Magnetization steps of spins 1/2 on a 10-site fragment of the face-centred cubic lattice

All 10 sites have spin s = 1/2. H = Σ J Sᵢ·Sⱼ over 18 bonds:
J = 1 on 1–2, 1–3, 1–4, 2–3, 2–4, 2–5, 2–6, 3–6, 4–6, 5–7, 5–8, 5–9, 5–10, 6–10, 7–8, 7–9, 8–10, 9–10
Bound the lowest energy E(S) of each total spin. With M the total Sᶻ, which M are provably the ground state's in H − hM?

Bounds on E(S) are rounded outwards (lower ones down, upper ones up), and the largest ε is rounded up. Gaps, steps and percentages come from the printed numbers.

The polarized state has E(5) = 18×0.25 = 4.5. A magnon Σ uᵢS⁻ᵢ lowers this by ε if εuᵢ = Σⱼ J sⱼ(uᵢ − uⱼ). Here Σⱼ J sⱼ is 1.5 on {1,3,4,7,8,9}, 2.5 on {2,5} and 2 on {6,10}, which leads to ε(ε − 3/2)³(ε − 5/2)²(ε⁴ − (17/2)ε³ + (97/4)ε² − (201/8)ε + 11/2) = 0. The largest ε is the top root of ε⁴ − (17/2)ε³ + (97/4)ε² − (201/8)ε + 11/2, just under 3.4194. Magnons are bosons whose hard cores and SᶻSᶻ repulsion (J > 0) only raise the energy, so E(5 − k) ≥ 4.5 − 3.4194k, and ε is the saturation field.

For S = 3, split H − 2.85M into solvable pieces, whose minima add up to a lower bound. S(A) sums the spins on the sites A, and a ⊗ b → c gives the sizes of two spins and of their sum. M′ is a piece's own M:
  0.5 S₁·S₃ − 0.5M′ is least at 1/2 ⊗ 1/2 → 0: 0.5×(−0.75) − 0.5×0 = −0.375; likewise S₁·S₄, S₇·S₈ and S₇·S₉
  0.4 S₂·S₅ is least at 1/2 ⊗ 1/2 → 0: 0.4×(−0.75) = −0.3
  0.6 S₆·S₁₀ − 0.6M′ is least at 1/2 ⊗ 1/2 → 0: 0.6×(−0.75) − 0.6×0 = −0.45
  0.1 S₂·S(3,4) − 0.15M′ is least at 1/2 ⊗ 1 → 1/2: 0.1×(−1) − 0.15×(1/2) = −0.175; likewise S₅·S(8,9)
  0.1 S₂·S(3,4,5) is least at 1/2 ⊗ 3/2 → 1: 0.1×(−1.25) = −0.125; likewise S₅·S(2,8,9)
  0.7 S₆·S(3,4) − 1.05M′ is least at 1/2 ⊗ 1 → 1/2: 0.7×(−1) − 1.05×(1/2) = −1.225; likewise S₁₀·S(8,9)
  0.25 S(1,2,3)² − 0.75M′ is least at spin 1/2: 0.25×0.75 − 0.75×(1/2) = −0.1875; likewise S(1,2,4)², S(5,7,8)² and S(5,7,9)²
  0.15 S(2,3,6)² − 0.4M′ is least at spin 1/2: 0.15×0.75 − 0.4×(1/2) = −0.0875; likewise S(2,4,6)², S(5,8,10)² and S(5,9,10)²
  0.4 S(2,10)·S(5,6) − 0.4M′ is least at 1 ⊗ 1 → 0: 0.4×(−2) − 0.4×0 = −0.8
Bonds in several pieces get their full J: 2×0.5 = 1 on 1–2, 1–3; 0.5 + 0.3 + 2×0.1 = 1 on 2–3; 2×0.4 + 2×0.1 = 1 on 2–5; 0.4 + 2×0.3 = 1 on 2–6; 0.7 + 0.3 = 1 on 3–6; 0.6 + 0.4 = 1 on 6–10 (and bonds equivalent by symmetry). The pieces' fields total 2×0.75 + 2×0.5 = 2.5 on 1, 7; 2×0.75 + 3×0.4 + 0.15 = 2.85 on 2, 5; 1.05 + 0.75 + 0.5 + 0.4 + 0.15 = 2.85 on 3, 4, 8, 9; 1.05 + 0.6 + 3×0.4 = 2.85 on 6, 10. The field missing on single spins costs at most 2×0.35×(1/2) = 0.35. Subtract the squares' s(s+1) terms, 3.6. The sum is −4×0.375 − 0.3 − 0.45 − 2×0.175 − 2×0.125 − 2×1.225 − 4×0.1875 − 4×0.0875 − 0.8 − 0.35 − 3.6 = −11.15, so at M = S, E(S) ≥ −11.15 + 2.85S.

A moment bound minimizes ⟨H⟩ requiring only ⟨O†O⟩ ≥ 0 for spin polynomials O of a given degree (at degree 3, scalars and vectors on connected sites), and that S² acts as S(S+1) in the moments used. From degree 2 it also uses two facts about a sector's lowest state: ⟨[H, Sᵢ·Sⱼ×Sₖ]⟩ = 0, and ⟨[O, [H, O]]⟩ ≥ 0 for O = Σ c Sᵢ·Sⱼ. At S = 3 the sizes are 17 (<0.1 s), 175 (0.2 s) and 537 (0.5 s) moments. Certified bounds on E(S), with the pieces retuned for each S:
S | multiplets | magnons ≥ | pieces ≥ | degree 1 ≥ | degree 2 ≥ | degree 3 ≥ | trial ≤
4 | 9 | 1.080 | 0.710 | −3.121 | 1.080 | 1.080 | 1.081
3 | 35 | −2.339 | −2.584 | −5.237 | −1.510 | −1.470 | −1.468
2 | 75 | −5.759 | −5.167 | −6.751 | −3.321 | −3.232 | −3.206
1 | 90 | −9.178 | −6.000 | −7.751 | −4.524 | −4.471 | −4.466
0 | 42 | −12.597 | −6.000 | −8.251 | −4.969 | −4.916 | −4.915

Relative to the spectrum's width, about 4.5 + 4.915 = 9.415, the worst gaps to the trial energies are 82% for magnons (at S = 0), 21% for pieces (at S = 2), 45% for degree 1 (at S = 4), 1.2% for degree 2 (at S = 2) and 0.28% for degree 3 (at S = 2).

M = S is lowest wherever its trial energy − hS is below the lower bound − hS′ of every other spin S′. That proves these steps below saturation:
  M = 0 between h = 0 and −4.471 + 4.915 = 0.444
  M = 1 between h = −4.466 + 4.916 = 0.45 and −3.232 + 4.466 = 1.234
  M = 2 between h = −3.206 + 4.471 = 1.265 and −1.47 + 3.206 = 1.736
  M = 3 between h = −1.468 + 3.232 = 1.764 and 1.08 + 1.468 = 2.548
  M = 4 between h = 1.081 + 1.47 = 2.551 and 4.5 − 1.081 = 3.419
The widest of these, at 4/5 of the full M, spans 25% of the saturation field.